The Hartree–Fock weight in methyl vinyl ether, from energy moments

Methyl vinyl ether, C₃H₆O, has the SMILES C=COC, whose order numbers its heavy atoms. The conformer taken has these (x, y, z) in Å and their images under x → −x: C1 (0, −0.25, −1.45), C2 (0, 0.85, −0.69), O3 (0, 0.95, 0.66), C4 (0, −0.27, 1.39), H on C1 (0, −1.26, −1.04), H on C1 (0, −0.15, −2.52), H on C2 (0, 1.85, −1.13), H on C4 (0, 0.01, 2.45), H on C4 (0.89, −0.86, 1.16). Ĥ is the Coulomb Hamiltonian of 8 electrons (24 more are frozen) in 7 orbitals: 12a′² 2a″² 13a′² 3a″² of Hartree–Fock (RHF) in cc-pVDZ, and the span of their 3 most occupied MP2 natural virtuals. Its rounded integrals define a finite-basis problem, not the continuum one. Energies are in mEh, with totals counted from E(RHF) = −191.931 Eh. The Fock levels are 12a′ −528 (46% on H), 2a″ −499 (35% on O3), 13a′ −498 (44% on O3), 3a″ −341 (54% on C1), 4a″ 288 (51% on C2), 5a″ 848 and 14a′ 860. Percentages are uncertified weights of orbitals on atoms (all H together) and, below, of vectors in excitations i → a of the RHF determinant (only the largest are listed).

ψ is the lowest of 254 ¹A′ states (in Cs), with energy E₀. Bound w = |⟨Φ|ψ⟩|², for the RHF determinant Φ, from its Lanczos coefficients a_k (diagonal) and b_k, which encode its energy moments, and a sharp floor under the second level. Bounds are rounded outwards. Widths are taken from the printed bounds; other table entries, intermediate steps and diagnostics use unrounded values.

As exceptions, (V/D)², the share of the variance and the share of the slack come from the printed numbers.

The second ¹A′ level (95% 3a″ → 4a″), rounded down, is β = 401. A verified Cholesky factorization of Ĥ − β plus a rank-one term proves that only ψ lies below it (this step needs the whole matrix, and is not timed below). So w is Φ's whole weight below 401. These are the heaviest excitations in ψ, each with the norm V and mean energy D of its part of ĤΦ, and the first-order weight (V/D)² (all uncertified):
excitation | coupling V | energy D | (V/D)² | weight in ψ
3a″² → 4a″² | 115 | 688 | 0.028 | 0.026
2a″ 3a″ → 4a″² | 44 | 983 | 0.0020 | 0.0036
13a′ 3a″ → 4a″ 14a′ | 70 | 1526 | 0.0021 | 0.0013
2a″ 13a′ → 5a″ 14a′ | 88 | 2180 | 0.0016 | 0.0013
13a′² → 14a′² | 73 | 2096 | 0.0012 | 0.00096

Their V² make up 66% of the variance, b₁² = 224.66². With a₁ = 0, Cantelli's inequality gives w ≥ 401²/(401² + 224.66²) ≈ 0.761. Next, a₂ = 1690.80, so the Ritz values are 845.4 ∓ √(845.4² + 224.66²) = −29.34 and 1720.14. As E₀ is below the first, averaging (Ĥ − 1720.14)² in Φ gives w ≤ (224.66² + 1720.14²)/1749.48² ≈ 0.984 (Gauss). For the other side, the pivots of the Lanczos matrix minus β start from d₁ = −401, with d₂ = 1690.80 − 401 + 224.66²/401 = 1415.7. Closing the chain with a* = β + b₂²/d₂ = 401 + 742.65²/1415.7 = 790.6 makes β an eigenvalue, with the levels −46.8, 401 and 2127.2 (Gauss–Radau) and the lowest eigenvector (1, −0.2082, 0.1847). No spectrum with these moments has less weight below β (Chebyshev–Markov–Stieltjes), so w ≥ 1/(1 + 0.2082² + 0.1847²) ≈ 0.928.

Repeating this for 8 steps (1 ms to find a_k and b_k), the lowest levels also enclose E₀ (Lehmann, Ritz). The last column uses the uncertified w = 0.96250:
k | a_k | b_k | d_k | a* | E₀ ≥ | E₀ ≤ | w ≥ | w ≤ | width/(1 − w)
1 | 0 | 225 | −401 | 275 | −125.9 | 0 | 0.761 | 1 | 6.4
2 | 1691 | 743 | 1416 | 791 | −46.8 | −29.3 | 0.928 | 0.984 | 1.5
3 | 1569 | 843 | 778 | 1313 | −41.3 | −36.4 | 0.947 | 0.969 | 0.59
4 | 3082 | 957 | 1769 | 919 | −38.87 | −37.98 | 0.9587 | 0.9639 | 0.14
5 | 2662 | 1111 | 1743 | 1110 | −38.41 | −38.20 | 0.9615 | 0.9629 | 0.037
6 | 3159 | 1180 | 2049 | 1081 | −38.294 | −38.254 | 0.96232 | 0.96264 | 0.0085
7 | 2747 | 1409 | 1667 | 1592 | −38.277 | −38.264 | 0.96245 | 0.96257 | 0.0032
8 | 2496 | 1154 | 905 | 1872 | −38.2740 | −38.2699 | 0.962481 | 0.962522 | 0.0011

At k = 3, 70% of the slack is in the lower bound, whose spectrum puts 0.039 at 401. The true second level has 0.00065, and the heaviest excited levels have 0.025 at 668 (88% 3a″² → 4a″²), 0.0022 at 870 (45% 2a″ 3a″ → 4a″²) and 0.0034 at 2239 (23% 2a″ 13a′ → 5a″ 14a′), uncertified. Lowering β to 181 or 50 would leave w ≥ 0.896 or 0.669. Knowing E₀ = −38.27 would give Eckart's w ≥ 401/439.27 ≈ 0.912, and Gordon's w ≤ 1/(1 + (38.27/224.66)²) ≈ 0.972, and then [0.9539, 0.9636] at k = 2, [0.9602, 0.9628] at k = 3 and [0.96212, 0.96256] at k = 4.